Ground-state bootstrap of a double well coupled to a harmonic mode

On the whole of ℝ², with ħ = 1, H = ½(p_x² + p_y²) + V and
  V = (x² − 2)² + 0.5(y − x/2)².
Bound the ground energy E₀ on both sides.

Bounds, including derived ones, are rounded outwards (lower ones down, upper ones up). Widths, growth factors and percentages come from the printed numbers, and keep two significant digits.

Expanded, V = x⁴ − 3.875x² − 0.5xy + 0.5y² + 4. The ground state is invariant under (x, y) → (−x, −y). The partial derivatives of V are
  V_x = 4x³ − 7.75x − 0.5y
  V_y = −0.5x + y
Stationarity, ⟨[H, O]⟩ = 0, gives
  O = xp_x: ⟨p_x²⟩ = 4⟨x⁴⟩ − 7.75⟨x²⟩ − 0.5⟨xy⟩
  O = yp_y: ⟨p_y²⟩ = −0.5⟨xy⟩ + ⟨y²⟩
  O = xp_y − yp_x: −4⟨x³y⟩ − 0.5⟨x²⟩ + 8.75⟨xy⟩ + 0.5⟨y²⟩ = 0
So E₀ = ⟨ε⟩, with ε = 3x⁴ − 7.75x² − xy + y² + 4.

Every state has ⟨O†O⟩ ≥ 0, and the ground state also has ⟨O†[H, O]⟩ ≥ 0, as O cannot lower its energy. For O = ∂_x + W, with a polynomial W, these are ⟨P⟩ ≥ 0 and ⟨N⟩ ≥ 0, where
  P = xV_x + W² − W_x, N = ½V_xx − 2WV_x + 0.5|∇W|², and likewise in the other variables.

From below:
  O = ∂_x + 0.4x − 0.4y: P₁ = 4x⁴ − 7.59x² − 0.82xy + 0.16y² − 0.4
  O = ∂_y − 0.4x + 0.9y: P₂ = 0.16x² − 1.22xy + 1.81y² − 0.9
  ε − 0.5P₁ − 0.5P₂ = x⁴ − 4.035x² + 0.02xy + 0.015y² + 4.65
This equals 0.5 + Σ vᵀGv, where the positive pivots of G's Gaussian elimination show that it is a sum of squares:
  v = (x², 1), G = [1, −2.0225; −2.0225, 4.15], pivots ≈ 1.0, 0.059
  v = (y, x), G = [0.015, 0.01; 0.01, 0.01], pivots ≈ 0.015, 0.0033
Hence E₀ ≥ 0.5.

From below:
  O = ∂_x − 1.78x − 0.094y + 0.916x³: P₃ = 0.839056x⁶ + 0.73904x⁴ − 0.172208x³y − 7.3296x² − 0.16536xy + 0.008836y² + 1.78
  O = ∂_x − 0.451x − 0.093y + 0.717x³: N₄ = −5.736x⁶ + 17.0349005x⁴ + 1.461x³y − 1.960601x² − 1.8925xy − 0.093y² − 3.768975
  O = ∂_y − 0.669x + 0.996y + 0.086x³: P₅ = 0.007396x⁶ − 0.115068x⁴ + 0.171312x³y + 0.447561x² − 1.832648xy + 1.992016y² − 0.996
  O = ∂_y − 0.297x + 0.996y + 0.03x³: N₆ = 0.03405x⁴ − 0.06x³y − 0.32373x² + 1.59xy − 1.992y² + 1.0401125
  ε − 0.817P₃ − 0.125N₄ − 0.48P₅ − 0.0532N₆ = 0.027941168x⁶ + 0.3202629375x⁴ − 0.120968824x³y − 1.714248519x² + 0.16674466xy + 0.154212708y² + 3.43960789
This equals 1.45 + Σ vᵀGv:
  v = (x², 1), G = [0.4042629375, −0.8906242595; −0.8906242595, 1.98960789], pivots ≈ 0.40, 0.027
  v = (x³, y, x), G = [0.027941168, −0.060484412, −0.042; −0.060484412, 0.154212708, 0.08337233; −0.042, 0.08337233, 0.067], pivots ≈ 0.028, 0.023, 0.0014
Hence E₀ ≥ 1.45.

From above:
  O = ∂_x − 1.4x − 0.41y + x³: P₇ = x⁶ + 1.2x⁴ − 0.82x³y − 8.79x² + 0.648xy + 0.1681y² + 1.4
  O = ∂_x + 1.1x − 0.08y + 0.02x³: N₈ = −0.16x⁶ − 8.4882x⁴ + 0.66x³y + 23.116x² − 0.14xy − 0.08y² − 3.2668
  O = ∂_y − 0.93x + 0.97y + 0.23x³: P₉ = 0.0529x⁶ − 0.4278x⁴ + 0.4462x³y + 0.8649x² − 2.3042xy + 1.9409y² − 0.97
  O = ∂_y − 0.08x + y: N₁₀ = −0.08x² + 1.16xy − 2y² + 1.0032
  −ε − 0.002P₇ − 0.34N₈ − 0.008P₉ − 0.62N₁₀ = 0.0519768x⁶ − 0.1129896x⁴ − 0.2263296x³y − 0.0491792x² + 0.3455376xy + 0.2513366y² − 3.506312
This equals −3.7 + Σ vᵀGv:
  v = (x², 1), G = [0.0464104, −0.0865896; −0.0865896, 0.193688], pivots ≈ 0.046, 0.032
  v = (x³, y, x), G = [0.0519768, −0.1131648, −0.0797; −0.1131648, 0.2513366, 0.1727688; −0.0797, 0.1727688, 0.124], pivots ≈ 0.052, 0.0050, 0.0017
Hence E₀ ≤ 3.7.

Give weight 1 to x and weight 2 to y and each momentum. Both conditions, for all O up to a total weight, and stationarity, for products of two such O, form a semidefinite program in the moments. Its least and greatest ⟨H⟩ bound E₀, and its duals are checked exactly. The width between the bounds is relative to the zero-point energy, E₀ − min V ≈ 2.33.

constraints | free moments | lower | upper | width | seconds
⟨V⟩ with position moments only | 4 | 0 | none | — | 0.01
weight 2, without ⟨O†[H, O]⟩ ≥ 0 | 4 | 0.61 | none | — | 0.01
weight 2 (6 operators) | 4 | 0.61 | 3.42 | 1.2 | 0.03
weight 3 (10 operators) | 8 | 2.10 | 3.42 | 0.57 | 0.05
weight 4 (20 operators) | 13 | 2.3204 | 2.46 | 0.060 | 0.09
weight 5 (30 operators) | 22 | 2.32519 | 2.356 | 0.013 | 0.2
weight 6 (50 operators) | 29 | 2.32551232 | 2.3255153 | 1.3×10⁻⁶ | 0.7
weight 7 (70 operators) | 45 | 2.32551277 | 2.32551281 | 1.7×10⁻⁸ | 2

Trial states give E₀ ≤ 2.365 (Hartree product) and E₀ ≤ 2.32551281 (44 oscillator states a variable). The bootstrap's upper bound passes the first at weight 5.

With constraints left out at weight 6, each bound's distance from the opposite end of the best interval, [2.32551277, 2.32551281], grows by the factor in brackets:

restriction | lower | upper
momenta appear in no product | 2.08 (×5.0×10⁵) | 3.31 (×3.9×10⁵)
no O above weight 2 mixes variables | 2.3233 (×4500) | 2.362 (×14000)
⟨O†[H, O]⟩ ≥ 0 only to weight 5, stationarity kept | 2.32519 (×660) | 2.356 (×12000)
no O of weight 6 acts on x | 2.32533 (×370) | 2.355 (×12000)
no O of weight 6 acts on y | 2.32541 (×210) | 2.342 (×6500)

The same constraints bound other means. The further columns are uncertified.

mean of | certified at weight 6 | a loose optimum at weight 2, without ⟨O†[H, O]⟩ ≥ 0 | Hartree product state
x² | [1.63961, 1.63962] | 2.013 | 1.69
y² | [0.84802, 0.84803] | 0.87 | 0.88
xy | [0.72531, 0.72533] | 0.82 | 0.75
x⁴ | [3.63660, 3.63662] | 4.053 | 3.79
p_x² | [1.47674, 1.47677] | 0.20 | 1.65

The loose optimum has ⟨x⁴⟩/⟨x²⟩² = 1.00, as if |x| took a single value, while the true ratio is in [1.352, 1.353]. O = x + 0.2y − 0.13x³ has zero mean, ⟨O[H, O]⟩ ≤ 0.1572 and ⟨O²⟩ ≥ 1.1033, so E₁ − E₀ ≤ 0.143 (diagonalization gives 0.074). A Gaussian with variances 0.14 and 0.5, centred at (−1.3, −0.63), gives E₀ ≤ 2.4251, above the best upper bound by 4.3% of the zero-point energy.